The order of the low levels of HeH₃³⁺ (line, R = 3 bohr)

Two electrons move in the continuum around fixed nuclei: H(1), He, H(2) and H(3) lie on a line in that order, with spacing R, where R = 3. In atomic units Ĥ = h₁ + h₂ + 1/r₁₂, with h = −∇²/2 − 1/r_H(1) − 2/r_He − 1/r_H(2) − 1/r_H(3). Energies omit the nuclear repulsion, 1/3 + 2·2/3 + 1/6 + 2/6 + 1/9 ≈ 2.278. The point group is C∞v, of whose rotations about the z axis only multiples of 45° are used to sort the states. Levels are numbered 1¹Σ⁺, 2¹Σ⁺, … in each sector. How much of their order can be proved?

Bounds are rounded outwards (lower ones down, upper ones up). Gaps come from the printed numbers.

The states of h below −0.68 are counted by the eigenvalues above 1 of its Birman–Schwinger kernel. Expanding that in 1540 Sturmians, with a bound on the rest, shows that eigenvalue number 19 is at most 0.972, so there are only 18: 8×σ + 4×π + δ. Gaussian orbitals |i⟩ approximate those, and 4×σ + π more allow for correlation. Bounds on their residuals prove h ≥ Σ eᵢ|i⟩⟨i| − 0.68(1 − P), where P projects on all 24. These are the main ones used below, with their radius about the centre of charge, their mean inverse distance from each kind of centre (which shows where they sit) and their e:

orbital | √⟨r²⟩ | ⟨1/r_H(1)⟩ | ⟨1/r_He⟩ | ⟨1/r_H(2)⟩ | ⟨1/r_H(3)⟩ | e
1σ | 1.47 | 0.33 | 2.00 | 0.34 | 0.17 | −2.8354
2σ | 2.27 | 0.19 | 0.40 | 1.00 | 0.32 | −1.6669
3σ | 3.87 | 0.92 | 0.45 | 0.22 | 0.14 | −1.4825
4σ | 4.35 | 0.15 | 0.27 | 0.39 | 0.87 | −1.2816
1π | 2.6 | 0.28 | 0.55 | 0.32 | 0.17 | −1.2510
5σ | 3.3 | 0.25 | 0.47 | 0.46 | 0.30 | −1.0719

Without repulsion a configuration has its bare energy, the sum of its e. A state with an electron outside P is only known to lie above −2.8354 − 0.68 = −3.5154, a ceiling on every bound from these orbitals. Bazley's projection restores part of the repulsion: by Cauchy–Schwarz, 1/r₁₂ is at least the operator that is (Q r₁₂ Q)⁻¹ on a set Q of configurations and 0 elsewhere, so that replacement lowers every level. Here Q holds all 576 products, and the true Ĥ in the same space gives upper bounds (28 s). Each gap is relative to the level's distance below the one-electron ion at −2.834.

level | leading configuration (uncertified) | its bare energy | lower | upper | gap
1¹Σ⁺ | (1σ)² 90% | −2.8354 − 2.8354 = −5.6708 | −4.662 | −4.570 | 5.3%
1³Σ⁺ | 1σ 2σ 93% | −2.8354 − 1.6669 = −4.5023 | −4.171 | −4.164 | 0.53%
2¹Σ⁺ | 1σ 2σ 87% | −2.8354 − 1.6669 = −4.5023 | −4.155 | −4.143 | 0.92%
2³Σ⁺ | 1σ 3σ 92% | −2.8354 − 1.4825 = −4.3179 | −3.955 | −3.946 | 0.81%
3¹Σ⁺ | 1σ 3σ 74% | −2.8354 − 1.4825 = −4.3179 | −3.934 | −3.921 | 1.2%
3³Σ⁺ | 1σ 4σ 86% | −2.8354 − 1.2816 = −4.1170 | −3.898 | −3.890 | 0.76%
4¹Σ⁺ | 1σ 4σ 65% | −2.8354 − 1.2816 = −4.1170 | −3.885 | −3.868 | 1.6%
1³Π | 1σ 1π 83% | −2.8354 − 1.2510 = −4.0864 | −3.663 | −3.652 | 1.3%
1¹Π | 1σ 1π 71% | −2.8354 − 1.2510 = −4.0864 | −3.643 | −3.627 | 2.0%
4³Σ⁺ | 1σ 5σ 88% | −2.8354 − 1.0719 = −3.9073 | −3.563 | −3.536 | 3.8%

The same calculation puts every other level at −3.535 or above, so exactly 4·1 + 1·2 + 4·3 + 1·6 = 24 states lie lower, counting each level's spin and spatial degeneracy. The proved order is 1¹Σ⁺ < 1³Σ⁺ < 2¹Σ⁺ < 2³Σ⁺ < 3¹Σ⁺ < 3³Σ⁺ < 4¹Σ⁺ < 1³Π < 1¹Π < 4³Σ⁺.

Separate Temple–Lehmann bounds with correlated Gaussians narrow 1¹Σ⁺ to [−4.5810956, −4.5810738], 1³Σ⁺ to [−4.165762, −4.165571] and 1³Π to [−3.65621, −3.65508].

Where one configuration makes up at least half of both a triplet and a singlet of the same symmetry, the best of these enclosures test Hund's rule. The means are those of the pure configuration in each spin:

configuration | levels | ⟨r₁₂⟩ | ⟨1/r₁₂⟩ | singlet − triplet | lower level
1σ 2σ | 1³Σ⁺, 2¹Σ⁺ | 3.12, 3.06 | 0.365, 0.400 | [0.010571, 0.022762] | triplet
1σ 3σ | 2³Σ⁺, 3¹Σ⁺ | 2.92, 2.85 | 0.392, 0.444 | [0.012, 0.034] | triplet
1σ 4σ | 3³Σ⁺, 4¹Σ⁺ | 5.15, 5.12 | 0.240, 0.268 | [0.005, 0.030] | triplet
1σ 1π | 1³Π, 1¹Π | 2.43, 2.27 | 0.491, 0.576 | [0.01208, 0.02921] | triplet